Using the spin of an open shell in a 2-RDM bound: three lone pairs and two unpaired electrons of triplet sulfur trioxide

Triplet sulfur trioxide (O₃S, SMILES O=S(=O)=O, with its heavy atoms numbered from the left). We keep 8 electrons in 7 localized ROHF/6-31G orbitals of the triplet, and freeze the other 32. Filled in the mean field: 1 = sp(S), 2 = p(O1), 3 = p(O4). Half filled: 4 = p′(O1), 5 = p′(O4). Empty: 6 = outer p(O1) − p(O4), 7 = outer p(O1) + p(O4). Outer orbitals lie beyond the valence shells.

H = Σ h_pq E_pq + ½ Σ (pq|rs)(E_pq E_rs − δ_qr E_ps), where E_pq = a_p†a_q + b_p†b_q, and a and b annihilate up and down electrons. Our bounds are for this finite model, defined by these rounded integrals, with h_pq = h_qp, (pq|rs) = (qp|rs) = (rs|pq) and all others zero. Repulsion integrals under 10 were replaced by their mean field. All energies are in millihartree.
h11 = −3249, h22 = −3394, h33 = −3394, h44 = −3310, h55 = −3310, h66 = −1964, h77 = −1737, h12 = 16, h13 = −16, h14 = 159, h15 = 160, h23 = 23, h25 = −20, h26 = 300, h27 = 324, h34 = 20, h36 = −300, h37 = 324, h45 = 105, h46 = 24, h47 = 4, h56 = 24, h57 = −4
(11|11) = 564, (11|22) = 316, (11|33) = 316, (11|44) = 339, (11|55) = 339, (11|66) = 302, (11|77) = 289, (22|22) = 760, (22|33) = 225, (22|44) = 668, (22|55) = 226, (22|66) = 423, (22|77) = 418, (33|33) = 760, (33|44) = 226, (33|55) = 668, (33|66) = 423, (33|77) = 419, (44|44) = 723, (44|55) = 231, (44|66) = 391, (44|77) = 387, (55|55) = 723, (55|66) = 391, (55|77) = 387, (66|66) = 390, (66|77) = 381, (77|77) = 381
(14|14) = 50, (15|15) = 50, (24|24) = 35, (26|26) = 73, (27|27) = 67, (35|35) = 35, (36|36) = 73, (37|37) = 67, (67|67) = 156
(11|14) = 64, (11|15) = 64, (11|26) = −18, (11|27) = −20, (11|36) = 18, (11|37) = −20, (11|45) = 17, (22|14) = −99, (22|15) = 25, (22|25) = 12, (22|26) = −140, (22|27) = −125, (22|37) = −16, (22|45) = −15, (22|46) = −12, (22|67) = 194, (33|14) = 25, (33|15) = −99, (33|27) = −16, (33|34) = −12, (33|36) = 140, (33|37) = −125, (33|45) = −15, (33|56) = −12, (33|67) = −194, (44|14) = −105, (44|15) = 30, (44|25) = 10, (44|26) = −125, (44|27) = −112, (44|37) = −16, (44|45) = −16, (44|46) = −13, (44|67) = 163, (55|14) = 30, (55|15) = −105, (55|27) = −16, (55|34) = −10, (55|36) = 125, (55|37) = −112, (55|45) = −16, (55|56) = −13, (55|67) = −163, (66|14) = −26, (66|15) = −26, (66|26) = −46, (66|27) = −50, (66|36) = 46, (66|37) = −50, (66|45) = −11, (77|14) = −28, (77|15) = −28, (77|26) = −46, (77|27) = −49, (77|36) = 46, (77|37) = −49, (77|45) = −12
(14|15) = 10, (14|26) = 27, (14|27) = 23, (14|45) = 10, (14|67) = −45, (15|36) = −27, (15|37) = 23, (15|45) = 10, (15|67) = 46, (26|27) = 68, (26|67) = −49, (27|67) = −35, (36|37) = −68, (36|67) = −49, (37|67) = 35

How cheaply can we narrow the window on the energy E of the lowest triplet, and how much comes from its spin alone? The variational 2-RDM (two-electron reduced density matrix) lower bound, or bootstrap, is a semidefinite program. Its unknowns are the one- and two-body moments (expectation values), and it minimizes ⟨H⟩ under conditions that the true state meets. The moments that it finds, the minimizer, need not be those of any state. They can be taken real, and averaged over spin rotations. For an open shell, averaging over rotations makes the program smaller but the bound weaker. We start with the sum rules ⟨N⟩ = 8, ⟨E_pq N⟩ = 8⟨E_pq⟩ and ⟨S²⟩ = 2, and with ⟨O†O⟩ ≥ 0 for every O that removes two electrons (the P condition), adds two (Q) or moves one (G). Our plan from the start is to take the state with Sz = S in place of the average over rotations. In the first step we compare that with some cheap conditions, and then we set a target for the gap. At each later step we try further conditions, going on to larger ones, up to a limit, if none gains much. We shortlist them by their results, and from that list keep the cheapest that meets the target, or else the cheapest that gains at least half as much as the best.

For orbital 1, say, α1 = a1†a1, β1 = b1†b1, α1′ = 1 − α1, n1 = E11, m1 = 2 − n1, q1 = n1 − 1, S1 is its spin, and z1, s1 and d1 project on zero, single and double occupation. A configuration lists the number of electrons in each orbital. The upper bound comes from a truncated configuration-interaction (CI) trial state, here CISD (up to two electrons moved from 2221100), at −16206.490. Its main configurations, with their weights rounded down, are 2221100 99.2%, 2201111 0.13%, 2021111 0.13%, 2201120 0.08%, 2021120 0.08%, 2201102 0.05%. We build several such states with the help of full CI, which is affordable here, and pick one with a small error. Full CI also guides the search, by showing how much is left to gain. Numbers are computed in floating point unless they are called proved. Proved bounds are rounded outwards. Unproved energies and gains can be off by 1 in their last digit, as we round them so that they add up. Working uses the printed numbers, an expectation value given without working uses the unrounded moments, and a 0 may be a small number rounded.

Step 1. P, Q and G give −16207.894, which leaves a gap of 1.404. We show a few of the moments, rounded, in units of 10⁻⁴. We mostly pick ones that differ a lot from the trial state's, or that a test below depends on.
moment | meaning | trial state | minimizer
z3 | p(O4) empty | 28 | 31
m2m3 | holes in p(O1) times holes in p(O4) | 0 | 55
S2·S3 | spin correlation of p(O1) and p(O4) | 0 | 14
S2·S5 | spin correlation of p(O1) and p′(O4) | 0 | 18
S3·S4 | spin correlation of p(O4) and p′(O1) | 0 | 18
E41E62 | electrons from sp(S) to p′(O1) and from p(O1) to orbital 6 | −316 | −582
E51E63 | electrons from sp(S) to p′(O4) and from p(O4) to orbital 6 | 319 | 585
Against the trial state, the minimizer changes the terms of H that move no electrons by +2.16. Among the others, it saves most on moving two electrons from sp(S) and p(O1) to p′(O1) and orbital 6 (−1.44), then two electrons from sp(S) and p(O4) to p′(O4) and orbital 6 (−1.44), then an electron from p′(O1) to p′(O4) (−0.67).

In this step we search separately for inequalities that involve the total spin, and reserve up to two numbered tests for them, even if other kinds of test promise more. To find the other numbered tests, we scan thousands of simple inequalities at the minimizer, and pick a few that it breaks, favouring short ones with a large estimated gain.

(1) While p(O4) holds one electron, the other orbitals have spin ½ or 3/2, to make 1 in all. Then S3·S = ½(S² + S3² − (S − S3)²) is 1 or −½. So S3·S ≤ s3.
⟨S3·S⟩ = ⟨¾ s3 + S1·S3 + S2·S3 + S3·S4 + S3·S5 + S3·S6 + S3·S7⟩ = ¾(21) + 0 + 14 + 18 + 10 + (−15) + (−1) ≈ 42
⟨s3 − S3·S⟩ = 21 − 42 = −21, which is impossible. The trial state gives 8.3.

(2) Let T = S4 + S5, the spin of p′(O1) and p′(O4), and R = S − T. They must couple to spin 1, so T·S = ½(S² + T² − R²) is 0 if T² = 0, and otherwise has these ranges: T² = ¾, −½ to 1; T² = 2, −1 to 2. So 2 + 4 T² − 5 T·S ≥ 0.
⟨T²⟩ = ⟨¾ s4 + ¾ s5 + 2 S4·S5⟩ = ¾(9966) + ¾(9966) + 2(2436) = 19821
⟨T·R⟩ = ⟨S1·S4 + S2·S4 + S3·S4 + S4·S6 + S4·S7 + S1·S5 + S2·S5 + S3·S5 + S5·S6 + S5·S7⟩ = −8 + 10 + 18 + 9 + 8 + (−9) + 18 + 10 + 9 + 8 = 73
With T·S = T² + T·R, ⟨2 + 4 T² − 5 T·S⟩ = ⟨2 − T² − 5 T·R⟩ = 20000 − 19821 − 5(73) = −186, which is impossible. The trial state gives 0.1.

(3) The spin of p′(O1) can couple to p(O4) only while that holds one electron, and S3·S4 is −¾ in a singlet and ¼ in a triplet. So S3·S4 ≤ ¼ s3.
⟨¼ s3 − S3·S4⟩ = ¼(21) − 18 = −12.75, which is impossible. The trial state gives 2.2.

Erdahl's T1 condition is ⟨O†O + OO†⟩ ≥ 0 for any sum O of products of three annihilators. The three-body terms cancel. T2 is like T1, but for products of a creator followed by two annihilators. T2′ extends T2 by letting each of its two squares add its own single annihilators, on any of the same orbitals, to O. Three sets in braces give the orbitals for each of O's three factors. Doublet or quartet limits O to that spin. We can ask that a few orbitals have a positive reduced density matrix, with only the electron numbers and spins that the other orbitals can complete. Its higher moments are new unknowns, shared with any other condition on those orbitals.
A condition's cost is its number of Lagrange multipliers: one for an equation or inequality, and r(r + 1)/2 for each spin block with r rows, which makes 3724 for P, Q and G. Its least eigenvalue is that of its matrix at the current minimizer, in the moments' units, with a row for each distinct product of operators. Its gain is the rise in the bound when we add it and solve again. A density matrix has a row for each allowed state. Higher moments are chosen to make the least eigenvalue as large as possible, even where kept conditions share them.
Instead of averaging over rotations, we can take the member |ψ⟩ of the multiplet with Sz = S. Its up and down moments are then separate unknowns, the sum rules say that N↑ − 5, N↓ − 3 and S₊ = Σ a_p†b_p annihilate it, and each block has one change in Sz instead of one spin.
To search for good orbitals for a type of condition, we estimate the gains of many choices, solve with up to three of the most promising, and list the best. Other candidates may just take the orbitals of a numbered test. In all we solve with 10 conditions, and list 9.
condition | cost | least eigenvalue | gain
(2) alone | 1 | – | 0.145
(1) for every choice of orbitals | 7 | – | 0.083
(2) for every choice of orbitals | 21 | – | 0.145
(3) for every choice of orbitals | 42 | – | 0.117
quartet T1 | 630 | −3.5 | 0.106
T1 on {4,5,6}{2,4,6,7}{3,4,6,7} | 1516 | −21 | 0.470
density matrices of {2,3,4,5} and {2,4,5,6} | 1756 | −0.51 | 0.281
T2′ on {3,4,5,6}†{2,3}{5,6,7} | 2130 | −23 | 0.306
P, Q and G for Sz = S | 10675 | – | 0.835
Taking Sz = S gains most in this table, but we put a low cap on the others' cost. Adding all of T1 instead would gain 0.670 at a cost of 6958. As planned, we take Sz = S from now on, and the gap falls to 0.569. We set a target of 0.15.

Step 2. The unit is now 10⁻⁵.
moment | meaning | trial state | minimizer
d7 | orbital 7 doubly occupied | 114 | 172
m1q5 | holes in sp(S) times excess electrons in p′(O4) | 97 | 191
m2m3 | holes in p(O1) times holes in p(O4) | 1 | 527
α4 − β4 | spin density of p′(O1) | 99904 | 99772
α5 − β5 | spin density of p′(O4) | 99897 | 99765

(4) X = β4 + β5 − β1′ takes integer values, so X(X − 1) ≥ 0.
⟨½X(X − 1)⟩ = ⟨β1′ − β1′β4 − β1′β5 + β4β5⟩ = 236 − 183 − 191 + 107 = −31, which is impossible. The trial state gives 0.2.

(5) This tests the amplitude for moving two electrons from p(O1) and p′(O1) to sp(S) and orbital 7 with the T2 operators u = b7†b1a7, v = b6†b1a6 and w = b7†a2b4, writing (u,v) for ⟨u†v + vu†⟩.
(u,u) = ⟨β1α7β7′ + β1′α7′β7⟩ = ⟨α7 − β1′α7 + β1′β7 − α7β7⟩ = 279 − 82 + 4 − 172 = 29
(v,v) = ⟨β1α6β6′ + β1′α6′β6⟩ = ⟨α6 − β1′α6 + β1′β6 − α6β6⟩ = 390 − 119 + 153 − 195 = 229
(w,w) = ⟨α2β4β7′ + α2′β4′β7⟩ = ⟨β4 − α2′β4 + α2′β7 − β4β7⟩ = 227 − 111 + 152 − 15 = 253
(u,v) = ⟨−a6†b7†b6a7⟩ = −102
(u,w) = ⟨−a7†b1†b4a2⟩ = −84
(v,w) = 0
For O = 3u + v + w, (O,O) = 9(29) + 229 + 253 + 6(−102) + 6(−84) + 2(0) = −373, which is impossible. The trial state gives 629. Mixing in 373/1002 ≈ 37% of the trial state would repair it, so alone it can close at most that much of the gap.

(6) This tests the amplitude for moving an electron from orbital 6 to orbital 7 with the T1 operators u = a2b4b7, v = a2b4b6 and w = b1a6b7.
(u,u) = ⟨α2β4β7 + α2′β4′β7′⟩ = ⟨α2′ − α2′β4 − α2′β7 + β4β7⟩ = 333 − 111 − 152 + 15 = 85
(v,v) = ⟨α2β4β6 + α2′β4′β6′⟩ = ⟨α2′ − α2′β4 − α2′β6 + β4β6⟩ = 333 − 111 − 190 + 140 = 172
(w,w) = ⟨β1α6β7 + β1′α6′β7′⟩ = ⟨β1′ − β1′α6 − β1′β7 + α6β7⟩ = 236 − 119 − 4 + 133 = 246
(u,v) = ⟨−b7†b6α2′ + b7†b6β4⟩ = −115 + (−17) = −132
(u,w) = ⟨−a6†b1†b4a2⟩ = −87
(v,w) = 0
For O = 3u + 2v + w, (O,O) = 9(85) + 4(172) + 246 + 12(−132) + 6(−87) + 4(0) = −407, which is impossible. The trial state gives 491. So alone it can close at most 407/898 ≈ 45% of the gap.

Braces limit O to some orbitals. Spin-resolved P, Q and G count only the part of O|ψ⟩ whose spin equals its Sz = M ≥ 0. With O′ = [S₊, O] and O″ = [S₊, O′], its squared norm is ⟨O†O⟩ − ⟨O′†O′⟩/(2M + 2) + ⟨O″†O″⟩/(2(2M + 2)(2M + 3)).
We solve with 24 conditions, and list 13. From a long list like this one we also drop some at random, but never the best of all.
condition | cost | least eigenvalue | gain
(4) alone | 1 | – | 0.006
(5) alone | 1 | – | 0.003
(6) alone | 1 | – | 0.015
density matrix of {3,6,7} | 218 | – | 0.063
density matrix of {1,4,5} | 218 | – | 0.006
T1 on {1,2}{4,6}{6,7} | 462 | −51 | 0.040
density matrices of {2,3,6}, {2,6,7}, {3,6,7} and {5,6,7} | 872 | – | 0.112
T2 on {6,7}†{1,2}{4,6,7} | 1488 | −44 | 0.048
spin-resolved Q | 1687 | −7.3 | 0.006
spin-resolved P | 1687 | −13 | 0.004
T1 on {1,2}{4,6}{2,5,6,7} | 1796 | −56 | 0.073
T1 on {2,3,4,6,7} | 2660 | −71 | 0.117
spin-resolved G | 7301 | −48 | 0.034
We keep the density matrix of {3,6,7}, and the gap falls to 0.506.

Step 3. The unit is now 10⁻⁴.
moment | meaning | trial state | minimizer
m2m3 | holes in p(O1) times holes in p(O4) | 0 | 35
m3q5 | holes in p(O4) times excess electrons in p′(O4) | 8 | 26
α4 − β4 | spin density of p′(O1) | 9990 | 9978
α5 − β5 | spin density of p′(O4) | 9990 | 9977
E41E62 | electrons from sp(S) to p′(O1) and from p(O1) to orbital 6 | −316 | −459

(7) This tests the amplitude for moving an electron from orbital 6 to orbital 7 with the T1 operators u = a3b5b7, v = a3b5b6, w = b1a6b7 and x = b1a7b7.
(u,u) = ⟨α3β5β7 + α3′β5′β7′⟩ = ⟨α3′ − α3′β5 − α3′β7 + β5β7⟩ = 33 − 11 − 13 + 2 = 11
(v,v) = ⟨α3β5β6 + α3′β5′β6′⟩ = ⟨α3′ − α3′β5 − α3′β6 + β5β6⟩ = 33 − 11 − 17 + 13 = 18
(w,w) = ⟨β1α6β7 + β1′α6′β7′⟩ = ⟨β1′ − β1′α6 − β1′β7 + α6β7⟩ = 22 − 9 − 1 + 13 = 25
(x,x) = ⟨β1α7β7 + β1′α7′β7′⟩ = ⟨β1′ − β1′α7 − β1′β7 + α7β7⟩ = 22 − 11 − 1 + 13 = 23
(u,v) = ⟨−b7†b6α3′ + b7†b6β5⟩ = −(−14) + 1 = 15
(u,w) = ⟨−a6†b1†b5a3⟩ = 9
(u,x) = ⟨−a7†b1†b5a3⟩ = −8
(v,w) = 0
(v,x) = 0
(w,x) = ⟨−a7†a6β1′ + a7†a6β7⟩ = −0 + 0 = 0
For O = 3u − 2v − w + x, (O,O) = 9(11) + 4(18) + 25 + 23 − 12(15) − 6(9) + 6(−8) + 4(0) − 4(0) − 2(0) = −63, which is impossible. The trial state gives 35.

We solve with 14 conditions, and list 11.
condition | cost | least eigenvalue | gain
T1 on {1,3}{6,7}{5,6,7} | 548 | −5.1 | 0.032
density matrices of {2,3,6}, {2,6,7}, {4,6,7} and {5,6,7} | 872 | – | 0.054
T1 on {5,6}{3,6,7}{1,3,6,7} | 1350 | −6.1 | 0.046
T2 on {2,6,7} | 1422 | −0.45 | 0.003
spin-resolved Q | 1687 | −2.8 | 0.008
spin-resolved P | 1687 | −0.77 | 0.003
T1 on {1,3,5,6,7} | 2660 | −6.4 | 0.085
spin-resolved G | 7301 | −3.5 | 0.029
T1 on {1,3,4,5,6,7} | 8610 | −8.0 | 0.164
T2 on {2,3,6,7}†{1,5}{2,3,6,7} | 10368 | −7.8 | 0.095
T1 on {1,2,3}{2,4,6,7}{3,5,6,7} | 11172 | −8.3 | 0.223
We keep T1 on {1,3,4,5,6,7}, and the gap falls to 0.342.

Step 4. The unit is now 10⁻⁵.
moment | meaning | trial state | minimizer
m2m3 | holes in p(O1) times holes in p(O4) | 1 | 320
m2q4 | holes in p(O1) times excess electrons in p′(O1) | 79 | 287
α2 − β2 | spin density of p(O1) | 6 | 134
α4 − β4 | spin density of p′(O1) | 99904 | 99761
E41E62 | electrons from sp(S) to p′(O1) and from p(O1) to orbital 6 | −3162 | −4285
Against the trial state, the minimizer changes the terms of H that move no electrons by +0.42. Among the others, it saves most on moving two electrons from sp(S) and p(O1) to p′(O1) and orbital 6 (−0.61), then two electrons from sp(S) and p(O4) to p′(O4) and orbital 6 (−0.38).

(8) This tests the amplitude for moving an electron from orbital 6 to orbital 7 with the T1 operators u = a2b4b6, v = a2b4b7, w = b1a6b6 and x = b1b6a7.
(u,u) = ⟨α2β4β6 + α2′β4′β6′⟩ = ⟨α2′ − α2′β4 − α2′β6 + β4β6⟩ = 154
(v,v) = ⟨α2β4β7 + α2′β4′β7′⟩ = ⟨α2′ − α2′β4 − α2′β7 + β4β7⟩ = 100
(w,w) = ⟨β1α6β6 + β1′α6′β6′⟩ = ⟨β1′ − β1′α6 − β1′β6 + α6β6⟩ = 209
(x,x) = ⟨β1β6α7 + β1′β6′α7′⟩ = ⟨β1′ − β1′β6 − β1′α7 + β6α7⟩ = 191
(u,v) = ⟨−b7†b6α2′ + b7†b6β4⟩ = −136
(u,w) = ⟨−a6†b1†b4a2⟩ = −87
(u,x) = ⟨a7†b1†b4a2⟩ = 80
(v,w) = 0
(v,x) = 0
(w,x) = ⟨a7†a6β1′ − a7†a6β6⟩ = 5
For O = 3u + 3v + w − x, (O,O) = 9(154) + 9(100) + 209 + 191 + 18(−136) + 6(−87) − 6(80) + 6(0) − 6(0) − 2(5) = −774, which is impossible. The trial state gives 389. So alone it can close at most 774/1163 ≈ 67% of the gap.

We solve with 13 conditions, and list 10.
condition | cost | least eigenvalue | gain
(8) alone | 1 | – | 0.020
density matrix of {2,6,7} | 218 | – | 0.018
T1 on {2}{1,4,5}{2,6,7} | 504 | −66 | 0.045
density matrices of {1,2,3}, {2,6,7}, {4,6,7} and {5,6,7} | 872 | – | 0.026
T2 on {2,6,7} | 1422 | −4.8 | 0.004
spin-resolved P | 1687 | −4.6 | 0.001
spin-resolved Q | 1687 | −15 | 0.003
spin-resolved G | 7301 | −13 | 0.019
all of T1 | 23016 | −86 | 0.195
T2 on {1,2,4,6,7}†{2,6,7}{1,2,4,6,7} | 24720 | −86 | 0.118
We keep all of T1, and the gap falls to 0.147.

That meets the target. All three spin-resolved conditions, in place of our additions, would leave 0.530. Leaving out each addition in turn would lose 0.026, 0.000 and 0.195. So T1 on {1,3,4,5,6,7}, the costliest that the target can spare, could now be dropped, which would save 8610 and leave a gap of 0.147. For comparison, P, Q and G for Sz = S would leave 0.173 with all of T1 at a cost of 23016, or 0.063 with all of T2′ at a cost of 276276.

For the conditions that we kept, the Lagrange multipliers write H as a constant plus terms with nonnegative expectation values (a sum-of-squares certificate, too long to print). Rounding them and the trial state, checking in exact arithmetic and rounding the result outwards proves −16206.638 ≤ E ≤ −16206.489.
Evaluating the certificate in the trial state shows where the remaining gap is, rounded so as to add up: 0.002 in P, 0.001 in Q, 0.069 in G, 0.023 in the density matrix of {3,6,7} and 0.052 in all of T1. The other condition has under 0.001. Full CI gives −16206.553, so 0.063 of the gap is the trial state's own error.